Casimir bounds for spins 3/2 and 2 on a fan of 3 triangles

Sites 1, 4, 5 have spin s = 3/2; sites 2, 3 have spin s = 2. H = Σ J Sᵢ·Sⱼ over 7 bonds:
J = 3 on 1–2, 1–5, 2–5, 3–4, 3–5, 4–5
J = −1 on 2–3
Bound E₀, the lowest of its 1600 energies, by splitting H into solvable pieces.

Bounds are rounded outwards (lower ones down, upper ones up). Gaps, the slack and its shares come from the printed numbers.

If H is a sum of pieces, E₀ is at least the sum of their lowest eigenvalues. S(A) sums the spins on the sites A, so S(A)² = Σ s(s+1) + 2Σ Sᵢ·Sⱼ. Two such spins of sizes a and b, coupled to c (written a ⊗ b → c), have S(A)·S(B) = [c(c+1) − a(a+1) − b(b+1)]/2. Images are under (1 4)(2 3).

Minimizing each bond, E₀ ≥ −4×3×(3/2)×(2 + 1) − 2×3×(3/2)×(3/2 + 1) − 2×2 = −80.5. That would need S₅·S(1,2,3,4) = −2×3.75 − 2×4.5 = −16.5, below its minimum −12.

A star is a site with some of its neighbours. A linear program shares the couplings among stars:
  1.5 S₅·S(1,2,3,4) ≥ −1.5×(3/2)×(7 + 1) = −18
  1.5 S₁·S(2,5) ≥ −1.5×(3/2)×(7/2 + 1) = −10.125; likewise S₄·S(3,5)
  1.5 S₂·S(1,5) ≥ −1.5×2×(3 + 1) = −12; likewise S₃·S(4,5)
  −S₂·S₃ ≥ −2×2 = −4
Pairs in several pieces get their full J: 2×1.5 = 3 on 1–2, 1–5, 2–5 (and pairs equivalent by symmetry). So E₀ ≥ −18 − 2×10.125 − 2×12 − 4 = −66.25. No weights do better: ⟨Sᵢ·Sⱼ⟩ = −4.375 on 1–2, 3–4; −2.375 on 1–5, 4–5; 4 on 2–3; −3.625 on 2–5, 3–5 obeys all such inequalities at this energy. But it makes S(1,2,5)² = 13.5 + 2×(−4.375 − 2.375 − 3.625) = −7.25, below its minimum 0.

Adding triangles:
  1.5 S(1,2,5)² ≥ 0; likewise S(3,4,5)²
  −S₂·S₃ ≥ −2×2 = −4
Subtract the squares' s(s+1) terms, 6×3.75 + 3×6 = 40.5. So E₀ ≥ −4 − 40.5 = −44.5. Bicliques such as S(1,3)·S(2,5) gain nothing.

S(A)², S(B)² and S(A)·S(B) commute, so mixed pieces are solvable too, bonded or not:
  2.63 S₅·S(1,2,3,4) + 0.66 S(1,2,3,4)² is least at 3/2 ⊗ 2 → 1/2: 2.63×(−4.5) + 0.66×6 = −7.875
  −1.32 S(1,2)·S(3,4) + 0.53 S(1,2)² + 0.53 S(3,4)² is least at 1/2 ⊗ 1/2 → 1: −1.32×0.25 + 0.53×0.75 + 0.53×0.75 = 0.465
  0.37 S₅·S(1,2) + 0.31 S(1,2)² is least at 3/2 ⊗ 1/2 → 1: 0.37×(−1.25) + 0.31×0.75 = −0.23 [2 images]
  −S₂·S₃ ≥ −2×2 = −4
Pairs in several pieces get their full J: 1.32 + 1.06 + 0.62 = 3 on 1–2; 1.32 − 1.32 = 0 on 1–3, 1–4; 2.63 + 0.37 = 3 on 1–5, 2–5; 1.32 − 1 − 1.32 = −1 on 2–3 (and pairs equivalent by symmetry). Subtract the squares' s(s+1) terms, 3×3.75 + 3×6 = 29.25. So E₀ ≥ −7.875 + 0.465 − 2×0.23 − 4 − 29.25 = −41.12.

Any state's mean energy bounds E₀ from above. A collinear state with 2, 3 down frustrates 1–5, 4–5 and gives −4×9 − 4 + 2×6.75 = −26.5. In a coupled state Sᵢ acts as gᵢS(A) (projection theorem), with g = 1 at first. Joining A to B adds the energy K times the product S(A)·S(B), where K = Σ J gᵢgⱼ over the bonds between them:
  S₁ with S₂, 3/2 ⊗ 2 → 3/2: product (3.75 − 3.75 − 6)/2 = −3, K = 3, energy −9; g scales by (3.75 − 3)/3.75 = 1/5 and 4/5.
  S₃ with S₄, 2 ⊗ 3/2 → 3/2: product (3.75 − 6 − 3.75)/2 = −3, K = 3, energy −9; g scales by (6 − 3)/3.75 = 4/5 and 1/5.
  S(1,2) with S(3,4), 3/2 ⊗ 3/2 → 3: product (12 − 3.75 − 3.75)/2 = 2.25, K = −1×(4/5)×(4/5) = −0.64, energy −1.44; g scales by 1/2 and 1/2.
  S(1,2,3,4) with S₅, 3 ⊗ 3/2 → 3/2: product (3.75 − 12 − 3.75)/2 = −6, K = 2×3×(1/10) + 2×3×(2/5) = 3, energy −18.
So E₀ ≤ −2×9 − 1.44 − 18 = −37.44, with S = 3/2.

method | certified E₀ | relative gap to −39.096
7 bonds | ≥ −80.500 | 106%
+ 21 stars | ≥ −66.250 | 69%
+ 3 triangles | ≥ −44.500 | 14%
+ 2 bicliques | ≥ −44.500 | 14%
5 pieces as above | ≥ −41.120 | 5.2%
best mixed pieces found (<0.1 s) | ≥ −41.109 | 5.1%
SDP, ⟨O†O⟩ ≥ 0 for O linear in the spins (6 moments, <0.1 s) | ≥ −46.501 | 19%
SDP, O quadratic (37 moments, <0.1 s) | ≥ −39.678 | 1.5%
collinear | ≤ −26.500 | 32%
coupled | ≤ −37.440 | 4.2%
diagonalization (blocks ≤ 46, <0.1 s) | −39.097 to −39.096 | 0

Uncertified ⟨Sᵢ·Sⱼ⟩, averaged over images, in the ground state (coupled state in brackets): −3.70 (−3.00) on 1–2, 0.31 (−0.60) on 1–5, 3.37 (1.44) on 2–3, −2.56 (−2.40) on 2–5. The last split's slack, −39.096 + 41.12 = 2.024, divides among its pieces by how far their means in that state (from unrounded correlations) exceed their minima:
piece | mean | minimum | share with images
−1.32 S(1,2)·S(3,4) + 0.53 S(1,2)² + 0.53 S(3,4)² | 1.61 | 0.465 | 57%
−S₂·S₃ | −3.37 | −4 | 31%
0.37 S₅·S(1,2) + 0.31 S(1,2)² | −0.107 | −0.23 | 12%
2.63 S₅·S(1,2,3,4) + 0.66 S(1,2,3,4)² | −7.875 | −7.875 | 0%

Diagonalization finds S = 1/2 for the ground state, not the coupled state's 3/2. It puts other total spins, led by 3/2, above −38.678, so at least 0.418 higher.